Building the Kantorovich potential of five electrons on 9 sites of a face-centred cubic lattice

A finite lattice model has five electrons, at most one per site. With coordinates in units of 1/√2, the sites are A (1,2,0), B (2,0,1), C (1,1,1), D (0,2,1), E (2,2,1), F (1,0,2), G (0,1,2), H (2,1,2), J (1,2,2). The softened Coulomb pair energy 120/(r + 1) is rounded to w = 60, 50, 44, 40 at squared distances r² = 1, 2, 3, 4. The mean occupations are ρ = A 0.4, B 0.4, C 0.9, D 0.5, E 0.6, F 0.5, G 0.5, H 0.6, J 0.6. A plan is a mixture of configurations (lists of occupied sites) with these means, and V is the least mean repulsion of any plan. No quantum state with these occupations has less.

The pair energies are
   B  C  D  E  F  G  H  J
A 44 60 60 60 40 44 44 50
B    60 40 50 60 44 60 44
C       60 60 60 60 60 60
D          50 44 60 44 60
E             44 44 60 60
F                60 60 50
G                   50 60
H                      60

Given any potential u on the sites, call a configuration's repulsion minus its sum of u its net energy. If c is the lowest of the 126 net energies, averaging gives V ≥ c + Σ u_i ρ_i. Start from the Hartree potential Σ_{j≠i} w_ij ρ_j, rounded: u = A 236, B 236, C 246, D 238, E 239, F 238, G 242, H 245, J 249. The lowest is ABGHJ, with c = 500 − 236 − 236 − 242 − 245 − 249 = −708, so V ≥ −708 + 1209 = 501.

If every lowest configuration has at most k electrons in a set S, but ρ(S) > k, raising u on S by δ gains δ(ρ(S) − k), until a fuller configuration ties. Each step scans many sets for an S with a large gain. It lists the configurations that are lowest, then one that ties with them soonest and its present net energy.
1. S = C has ρ = 0.9 but gets none from ABGHJ. ABCGJ has 1 there, at 526 − 236 − 236 − 246 − 242 − 249 = −683, so δ = 25. Now u = (236, 236, 271, 238, 239, 238, 242, 245, 249), c = −708, V ≥ 523.5.
2. S = CEHJ has ρ = 2.7 but gets 2 from ABCGJ, ABGHJ. ABCHJ has 3 there, at 542 − 236 − 236 − 271 − 245 − 249 = −695, so δ = 13. Now u = (236, 236, 284, 238, 252, 238, 242, 258, 262), c = −734, V ≥ 532.6.
3. S = DFG has ρ = 1.5 but gets at most 1 from ABCGJ, ABCHJ, ABGHJ, ACFHJ, ACGHJ, BCEGJ. CDEFH has 2 there, at 542 − 284 − 238 − 252 − 238 − 258 = −728, so δ = 6. Now u = (236, 236, 284, 244, 252, 244, 248, 258, 262), c = −740, V ≥ 535.6.
4. S = DJ has ρ = 1.1 but gets 1 from ABCGJ, ABGHJ, ACFHJ, ACGHJ, BCEGJ, CDEFH. CDEFJ has 2 there, at 548 − 284 − 244 − 252 − 244 − 262 = −738, so δ = 2. Now u = (236, 236, 284, 246, 252, 244, 248, 258, 264), c = −742, V ≥ 535.8.

The lowest configurations can now be mixed into ρ, and such a plan attains the bound:
probability | configuration | repulsion | sum of u
0.4 | CDEFH | 60 + 60 + 60 + 60 + 50 + 44 + 44 + 44 + 60 + 60 = 542 | 1284
0.2 | ABCGJ | 44 + 60 + 44 + 50 + 60 + 44 + 44 + 60 + 60 + 60 = 526 | 1268
0.1 | ABGHJ | 44 + 44 + 44 + 50 + 44 + 60 + 44 + 50 + 60 + 60 = 500 | 1242
0.1 | ACGHJ | 60 + 44 + 44 + 50 + 60 + 60 + 60 + 50 + 60 + 60 = 548 | 1290
0.1 | BCEGJ | 60 + 50 + 44 + 44 + 60 + 60 + 60 + 44 + 60 + 60 = 542 | 1284
0.1 | CDEFJ | 60 + 60 + 60 + 60 + 50 + 44 + 60 + 44 + 60 + 50 = 548 | 1290
Hence V = 0.4·542 + 0.2·526 + 0.1·500 + 0.1·548 + 0.1·542 + 0.1·548 = 535.8, which is 68.56 below the mean field, Σ_{i<j} w_ij ρ_i ρ_j = 604.36. Relative to that 68.56, the gap was 51% initially, 18% after step 1, 4.7% after step 2 and 0.29% after step 3.

Other starting points would have given:
trial potential | u, rounded | lowest | V ≥ | gap
zero | 0, 0, 0, 0, 0, 0, 0, 0, 0 | ABDGH, ABEFG | 490 | 67%
the Fermi–Amaldi potential, 4/5 of Σ_{j≠i} w_ij ρ_j | 189, 189, 197, 191, 191, 191, 193, 196, 199 | ABDGH | 499.6 | 53%
the potential of ρ less the one unit of charge nearest the site (its own first) | 200, 200, 240, 208, 215, 208, 212, 221, 225 | ABGHJ | 528.6 | 11%